A lower bound worked in full for formaldazine (H₂CNNCH₂) with its C1–N1–N2–C2 dihedral at 120°, (4e, 4o)

The model geometry is C2, with these bond lengths in Å: C1–N1, C2–N2 1.26; N1–N2 1.27; C1–H1, C2–H3 1.09; C1–H2, C2–H4 1.08. Angles: N2–N1–C1 132°, H1–C1–N1 124°, H2–C1–N1 118°. Dihedrals: C2–N2–N1–C1 102°, N2–N1–C1–H1 −10°, H2–C1–N1–N2 169°. From there the two halves turn rigidly about N1–N2, until the dihedral C1–N1–N2–C2 is 120°. H is the Coulomb Hamiltonian of 4 electrons in the 4 natural orbitals of a ¹A CASSCF/6-31G solution, with 13 inner orbitals (7 a, 6 b) kept full.

Orbitals (C2 labels; main atomic weights):
1 (a): π(C–N); N 2p 53%, C 2p 45%
2 (b): π(C–N); C 2p 54%, N 2p 45%
3 (a): π*(C–N); C 2p 55%, N 2p 44%
4 (b): π*(C–N, N–N); N 2p 53%, C 2p 46%

With E_pq = Σ_σ a†_pσ a_qσ, and leaving out the constant energy of the nuclei and inner orbitals, H = Σ h_pq E_pq + ½ Σ (pq|rs)(E_pq E_rs − δ_qr E_ps). The integrals below, rounded to whole millihartrees (mEh), define this finite model, whose lower bounds say nothing about the continuum. Those not related to them by permutation symmetry are zero.
h₁₁ = −1432, h₂₂ = −1384, h₃₃ = −1123, h₄₄ = −1092, h₁₃ = 143, h₂₄ = −133
(11|11) = 373, (22|22) = 361, (33|33) = 384, (44|44) = 403, (11|22) = 362, (11|33) = 373, (11|44) = 378, (22|33) = 365, (22|44) = 374, (33|44) = 387
(12|12) = 120, (13|13) = 91, (14|14) = 66, (23|23) = 72, (24|24) = 93, (34|34) = 131
(11|13) = −49, (11|24) = 46, (12|14) = −9, (12|23) = 28, (12|34) = −121, (13|22) = −32, (13|24) = −88, (13|33) = −39, (13|44) = −49, (14|23) = −66, (14|34) = 9, (22|24) = 35, (23|34) = −30, (24|33) = 35, (24|44) = 54

Enclose its lowest singlet energy E by a trial state and a certificate short enough to check.

Energy bounds are rounded outwards (lower ones down, upper ones up), and floors on eigenvalues and the certificate's constant are rounded down. Gaps come from the printed energies.

The determinant Φ with occupations |2200⟩ has E₀ = 2h₁₁ + 2h₂₂ + (11|11) + (22|22) + 4(11|22) − 2(12|12) = −3690. These orthogonal functions have its spin:
E₃₁E₄₂Φ, with squared norm 4 and coupling to Φ 4(13|24) − 2(14|23) = −220
E₃₂²Φ/2, with coupling to Φ (23|23) = 72, lies −2h₂₂ + 2h₃₃ − (22|22) + (33|33) − 4(11|22) + 4(11|33) + 2(12|12) − 2(13|13) = 647 above it
E₄₁²Φ/2, with coupling to Φ (14|14) = 66
E₃₁²Φ/2, with coupling to Φ (13|13) = 91
E₄₂²Φ/2, with coupling to Φ (24|24) = 93
On Φ and these, H − E₀ has the lower triangle [0; −220, 3550; 72, 374, 647; 66, 374, 0, 812; 91, −110, 120, 131, 737; 93, −110, 131, 120, 0, 798]. The coefficients 1, 0.08, −0.12, −0.09, −0.07, −0.07 give E ≤ −3690 − 46.7075/1.0579 ≤ −3734.15. Full CI, which is numerically exact, gives E ≤ −3761.980, so the correlation energy E₀ − E is 71.980 mEh.

On 4 electrons, H is a sum over pairs of K = (h + h′)/3 + v, where h and h′ act on the pair's two electrons and v is their repulsion. A singlet has on average 3 singlet and 3 triplet pairs. Each costs at least K's lowest eigenvalue for its spin (the D condition). The normalized pair 11 has 2×(−1432)/3 + 373 = −581.7, and 12 has (−1432 − 1384)/3 + 362 ± 120. Here are K's blocks, as rounded lower triangles, each with a floor on its eigenvalues that was proved by exact elimination.
Singlet 11, 13, 22, 24, 33, 44: [−581.7; −1.9, −387.7; 120.0, 39.6, −561.7; −12.7, −187.0, −13.2, −358.3; 91.0, 12.3, 72.0, −42.4, −364.7; 66.0, 12.7, 93.0, 13.7, 131.0, −325.0] ≥ −698.0
Singlet 12, 14, 23, 34: [−456.7; −7.3, −397.3; 43.7, −209.0, −398.7; −154.0, 7.7, −39.3, −220.3] ≥ −611.5
Triplet 12, 14, 23, 34: [−696.7; 10.7, −529.3; 12.3, −33.0, −542.7; −22.0, −10.3, −20.7, −482.3] ≥ −700.5
Triplet 13, 24: [−569.7; −55.0, −544.3] ≥ −613.5
So E ≥ −3×698.0 − 3×700.5 = −4195.5, a gap of 602% of the correlation energy.

Holes give the Q condition. The full shell has the Fock elements F₁₁ = −1432 + 373 + 2×362 − 120 + 2×373 − 91 + 2×378 − 66 = 890, F₂₂ = −1384 + 361 + 2×362 − 120 + 2×365 − 72 + 2×374 − 93 = 894, F₃₃ = −1123 + 384 + 2×373 − 91 + 2×365 − 72 + 2×387 − 131 = 1217, F₄₄ = −1092 + 403 + 2×378 − 66 + 2×374 − 93 + 2×387 − 131 = 1299, F₁₃ = −144 and F₂₄ = 157, and the energy tr(h + F) = −731. Its 4 holes have −F for h and the same repulsion, and form 3 singlet and 3 triplet pairs.
Singlet 11, 13, 22, 24, 33, 44: [−220.3; −1.4, −238.3; 120.0, 39.6, −235.0; −12.7, −187.0, −24.5, −264.0; 91.0, 12.7, 72.0, −42.4, −427.3; 66.0, 12.7, 93.0, 2.4, 131.0, −463.0] ≥ −584.0
Singlet 12, 14, 23, 34: [−112.7; −15.3, −285.7; 44.0, −209.0, −266.7; −154.0, 8.0, −47.3, −320.7] ≥ −489.9
Triplet 12, 14, 23, 34: [−352.7; 2.7, −417.7; 12.0, −33.0, −410.7; −22.0, −10.0, −12.7, −582.7] ≥ −586.5
Triplet 13, 24: [−420.3; −55.0, −450.0] ≥ −492.2
So E ≥ −731 − 3×584.0 − 3×586.5 = −4242.5, a gap of 668%.

Subtracting squares first does better. Let γ_pq = ⟨E_pq⟩ and Γ_pq,rs = Σ_στ ⟨a†_pσ a†_qτ a_sτ a_rσ⟩ = Γ_qp,sr = Γ_rs,pq in a real state, so that ⟨H⟩ = Σ h_pq γ_pq + ½ Σ (pr|qs) Γ_pq,rs. ‖B‖² is ⟨B†B⟩ summed over any spin components, and P†_pq = a†_p↑a†_q↓ + a†_q↑a†_p↓ (one term if p = q).
s₁ = ‖P†₁₂ + 0.39P†₂₃ − 0.25P†₁₄ − 0.23P†₃₄‖² = 2.535 − 1.0625γ₁₁ − 1.1521γ₂₂ − 0.205γ₃₃ − 0.1154γ₄₄ − 0.895γ₁₃ + 0.6794γ₂₄ + Γ₁₂,₁₂ + Γ₁₂,₂₁ + 0.0625Γ₁₄,₁₄ + 0.0625Γ₁₄,₄₁ + 0.1521Γ₂₃,₂₃ + 0.1521Γ₂₃,₃₂ + 0.0529Γ₃₄,₃₄ + 0.0529Γ₃₄,₄₃ − 0.5Γ₁₂,₁₄ + 0.78Γ₁₂,₂₃ + 0.78Γ₁₂,₃₂ − 0.46Γ₁₂,₃₄ − 0.5Γ₁₂,₄₁ − 0.46Γ₁₂,₄₃ − 0.195Γ₁₄,₂₃ − 0.195Γ₁₄,₃₂ + 0.115Γ₁₄,₃₄ + 0.115Γ₁₄,₄₃ − 0.1794Γ₂₃,₃₄ − 0.1794Γ₂₃,₄₃
s₂ = ‖P†₁₁ + 0.99P†₂₂ + 0.26P†₃₃ + 0.22P†₄₄‖² = 2.0961 − γ₁₁ − 0.9801γ₂₂ − 0.0676γ₃₃ − 0.0484γ₄₄ + 0.5Γ₁₁,₁₁ + 0.49005Γ₂₂,₂₂ + 0.0338Γ₃₃,₃₃ + 0.0242Γ₄₄,₄₄ + 0.99Γ₁₁,₂₂ + 0.26Γ₁₁,₃₃ + 0.22Γ₁₁,₄₄ + 0.2574Γ₂₂,₃₃ + 0.2178Γ₂₂,₄₄ + 0.0572Γ₃₃,₄₄
s₃ = ‖E₂₄ − 0.83E₁₃ − 0.28E₃₁ + 0.27E₄₂‖² = 0.0784γ₁₁ + 0.0729γ₂₂ + 0.6889γ₃₃ + γ₄₄ + 0.7673Γ₁₃,₃₁ + 1.0729Γ₂₄,₄₂ + 0.4648Γ₁₁,₃₃ − 1.0082Γ₁₂,₃₄ − 1.8112Γ₁₄,₃₂ + 0.54Γ₂₂,₄₄
s₄ = ‖P†₁₃ − 0.76P†₂₄ + 0.41P†₂₂‖² = 3.3233 − γ₁₁ − 0.7457γ₂₂ − γ₃₃ − 0.5776γ₄₄ + 0.6232γ₂₄ + Γ₁₃,₁₃ + Γ₁₃,₃₁ + 0.08405Γ₂₂,₂₂ + 0.5776Γ₂₄,₂₄ + 0.5776Γ₂₄,₄₂ + 0.82Γ₁₃,₂₂ − 1.52Γ₁₃,₂₄ − 1.52Γ₁₃,₄₂ − 0.6232Γ₂₂,₂₄
s₅ = ‖P†₁₄ − 0.95P†₂₃ + 0.6P†₁₂ − 0.11P†₃₄‖² = 4.5492 − 1.36γ₁₁ − 1.2625γ₂₂ − 0.9146γ₃₃ − 1.0121γ₄₄ + 1.36γ₁₃ − 1.409γ₂₄ + 0.36Γ₁₂,₁₂ + 0.36Γ₁₂,₂₁ + Γ₁₄,₁₄ + Γ₁₄,₄₁ + 0.9025Γ₂₃,₂₃ + 0.9025Γ₂₃,₃₂ + 0.0121Γ₃₄,₃₄ + 0.0121Γ₃₄,₄₃ + 1.2Γ₁₂,₁₄ − 1.14Γ₁₂,₂₃ − 1.14Γ₁₂,₃₂ − 0.132Γ₁₂,₃₄ + 1.2Γ₁₂,₄₁ − 0.132Γ₁₂,₄₃ − 1.9Γ₁₄,₂₃ − 1.9Γ₁₄,₃₂ − 0.22Γ₁₄,₃₄ − 0.22Γ₁₄,₄₃ + 0.209Γ₂₃,₃₄ + 0.209Γ₂₃,₄₃
s₆ = ‖E₂₃ − 0.98E₁₄ + 0.16E₃₂ − 0.13E₄₁‖² = 0.0169γ₁₁ + 0.0256γ₂₂ + γ₃₃ + 0.9604γ₄₄ + 0.9773Γ₁₄,₄₁ + 1.0256Γ₂₃,₃₂ + 0.2548Γ₁₁,₄₄ − 0.5736Γ₁₂,₄₃ − 2.0016Γ₁₃,₄₂ + 0.32Γ₂₂,₃₃
s₇ = ‖P†₁₃ − 0.76P†₂₄ + 0.4P†₁₁‖² = 3.3152 − 1.16γ₁₁ − 0.5776γ₂₂ − γ₃₃ − 0.5776γ₄₄ − 0.8γ₁₃ + 0.08Γ₁₁,₁₁ + Γ₁₃,₁₃ + Γ₁₃,₃₁ + 0.5776Γ₂₄,₂₄ + 0.5776Γ₂₄,₄₂ + 0.8Γ₁₁,₁₃ − 0.608Γ₁₁,₂₄ − 1.52Γ₁₃,₂₄ − 1.52Γ₁₃,₄₂

In ⟨H⟩ − 104.3s₁ − 113.8s₂ − 66s₃ − 61.8s₄ − 28s₅ − 40s₆ − 16.1s₇, these coefficients change:
constant: −2.535×104.3 − 2.0961×113.8 − 3.3233×61.8 − 4.5492×28 − 3.3152×16.1 ≥ −889.07
γ₁₁: −1432 + 1.0625×104.3 + 113.8 − 0.0784×66 + 61.8 + 1.36×28 − 0.0169×40 + 1.16×16.1 ≈ −1094.68
γ₂₂: −1384 + 1.1521×104.3 + 0.9801×113.8 − 0.0729×66 + 0.7457×61.8 + 1.2625×28 − 0.0256×40 + 0.5776×16.1 ≈ −1067.4
γ₃₃: −1123 + 0.205×104.3 + 0.0676×113.8 − 0.6889×66 + 61.8 + 0.9146×28 − 40 + 16.1 ≈ −1075.88
γ₄₄: −1092 + 0.1154×104.3 + 0.0484×113.8 − 66 + 0.5776×61.8 + 1.0121×28 − 0.9604×40 + 0.5776×16.1 ≈ −1105.54
γ₁₃: 286 + 0.895×104.3 − 1.36×28 + 0.8×16.1 ≈ 354.15
γ₂₄: −266 − 0.6794×104.3 − 0.6232×61.8 + 1.409×28 ≈ −335.92
Γ₁₁,₁₁: 186.5 − 0.5×113.8 − 0.08×16.1 ≈ 128.31
Γ₁₂,₁₂: 362 − 104.3 − 0.36×28 = 247.62
Γ₁₂,₂₁: 120 − 104.3 − 0.36×28 = 5.62
Γ₁₃,₁₃: 373 − 61.8 − 16.1 = 295.1
Γ₁₃,₃₁: 91 − 0.7673×66 − 61.8 − 16.1 ≈ −37.54
Γ₁₄,₁₄: 378 − 0.0625×104.3 − 28 ≈ 343.48
Γ₁₄,₄₁: 66 − 0.0625×104.3 − 28 − 0.9773×40 ≈ −7.61
Γ₂₂,₂₂: 180.5 − 0.49005×113.8 − 0.08405×61.8 ≈ 119.54
Γ₂₃,₂₃: 365 − 0.1521×104.3 − 0.9025×28 ≈ 323.87
Γ₂₃,₃₂: 72 − 0.1521×104.3 − 0.9025×28 − 1.0256×40 ≈ −10.16
Γ₂₄,₂₄: 374 − 0.5776×61.8 − 0.5776×16.1 ≈ 329
Γ₂₄,₄₂: 93 − 1.0729×66 − 0.5776×61.8 − 0.5776×16.1 ≈ −22.81
Γ₃₃,₃₃: 192 − 0.0338×113.8 ≈ 188.15
Γ₃₄,₃₄: 387 − 0.0529×104.3 − 0.0121×28 ≈ 381.14
Γ₃₄,₄₃: 131 − 0.0529×104.3 − 0.0121×28 ≈ 125.14
Γ₄₄,₄₄: 201.5 − 0.0242×113.8 ≈ 198.75
Γ₁₁,₁₃: −98 − 0.8×16.1 = −110.88
Γ₁₁,₂₂: 120 − 0.99×113.8 ≈ 7.34
Γ₁₁,₂₄: −18 + 0.608×16.1 ≈ −8.21
Γ₁₁,₃₃: 91 − 0.26×113.8 − 0.4648×66 ≈ 30.74
Γ₁₁,₄₄: 66 − 0.22×113.8 − 0.2548×40 ≈ 30.77
Γ₁₂,₁₄: 92 + 0.5×104.3 − 1.2×28 = 110.55
Γ₁₂,₂₃: 56 − 0.78×104.3 + 1.14×28 ≈ 6.57
Γ₁₂,₃₂: −64 − 0.78×104.3 + 1.14×28 ≈ −113.43
Γ₁₂,₃₄: −176 + 0.46×104.3 + 1.0082×66 + 0.132×28 ≈ −57.78
Γ₁₂,₄₁: −18 + 0.5×104.3 − 1.2×28 = 0.55
Γ₁₂,₄₃: −132 + 0.46×104.3 + 0.132×28 + 0.5736×40 ≈ −57.38
Γ₁₃,₂₂: 56 − 0.82×61.8 ≈ 5.32
Γ₁₃,₂₄: −242 + 1.52×61.8 + 1.52×16.1 ≈ −123.59
Γ₁₃,₄₂: −132 + 1.52×61.8 + 2.0016×40 + 1.52×16.1 ≈ 66.47
Γ₁₄,₂₃: −242 + 0.195×104.3 + 1.9×28 ≈ −168.46
Γ₁₄,₃₂: −176 + 0.195×104.3 + 1.8112×66 + 1.9×28 ≈ 17.08
Γ₁₄,₃₄: −98 − 0.115×104.3 + 0.22×28 ≈ −103.83
Γ₁₄,₄₃: 18 − 0.115×104.3 + 0.22×28 ≈ 12.17
Γ₂₂,₂₄: 70 + 0.6232×61.8 ≈ 108.51
Γ₂₂,₃₃: 72 − 0.2574×113.8 − 0.32×40 ≈ 29.91
Γ₂₂,₄₄: 93 − 0.2178×113.8 − 0.54×66 ≈ 32.57
Γ₂₃,₃₄: −60 + 0.1794×104.3 − 0.209×28 ≈ −47.14
Γ₂₃,₄₃: 70 + 0.1794×104.3 − 0.209×28 ≈ 82.86
Γ₃₃,₄₄: 131 − 0.0572×113.8 ≈ 124.49
Sharing each, unrounded, among its equal moments gives new integrals, and a new K.
Singlet 11, 13, 22, 24, 33, 44: [−473.16; 5.07, −465.96; 7.34, 3.76, −472.53; −5.81, −28.56, −2.45, −418.11; 30.74, 28.32, 29.91, −42.43, −340.95; 30.77, 12.73, 32.57, −2.81, 124.49, −339.53] ≥ −480.36
Singlet 12, 14, 23, 34: [−467.45; −0.44, −397.53; 5.59, −75.69, −400.72; −57.58, 13.19, −38.13, −220.85] ≥ −480.36
Triplet 12, 14, 23, 34: [−478.69; −0.99, −382.31; 0.98, −92.77, −380.40; −0.20, 1.02, −9.01, −471.14] ≥ −478.76
Triplet 13, 24: [−390.88; −95.03, −372.50] ≥ −477.17
So E ≥ −889.07 − 3×480.36 − 3×478.76 = −3766.43, a gap of 6.2%, and with the short trial state −3766.43 ≤ E ≤ −3734.15.

What each square buys, with the weights optimized afresh each time:
square | E ≥ with those up to it | E ≥ with all but it
s₁ | −3995 | −3986
s₂ | −3837.3 | −3973
s₃ | −3813.9 | −3806.1
s₄ | −3801.5 | −3788.2
s₅ | −3776.3 | −3797.3
s₆ | −3771.4 | −3774.4
s₇ | −3766.2 | −3771.4

A semidefinite program over all squares of aa, a†a† and a†a (DQG) certifies −3762.250 (a gap of 0.38%, in 0.06 s). Adding T1 and T2′, the sums of two squares of cubic operators whose three-electron terms cancel, gives −3761.983 (a gap of 0.0042%, in 0.2 s).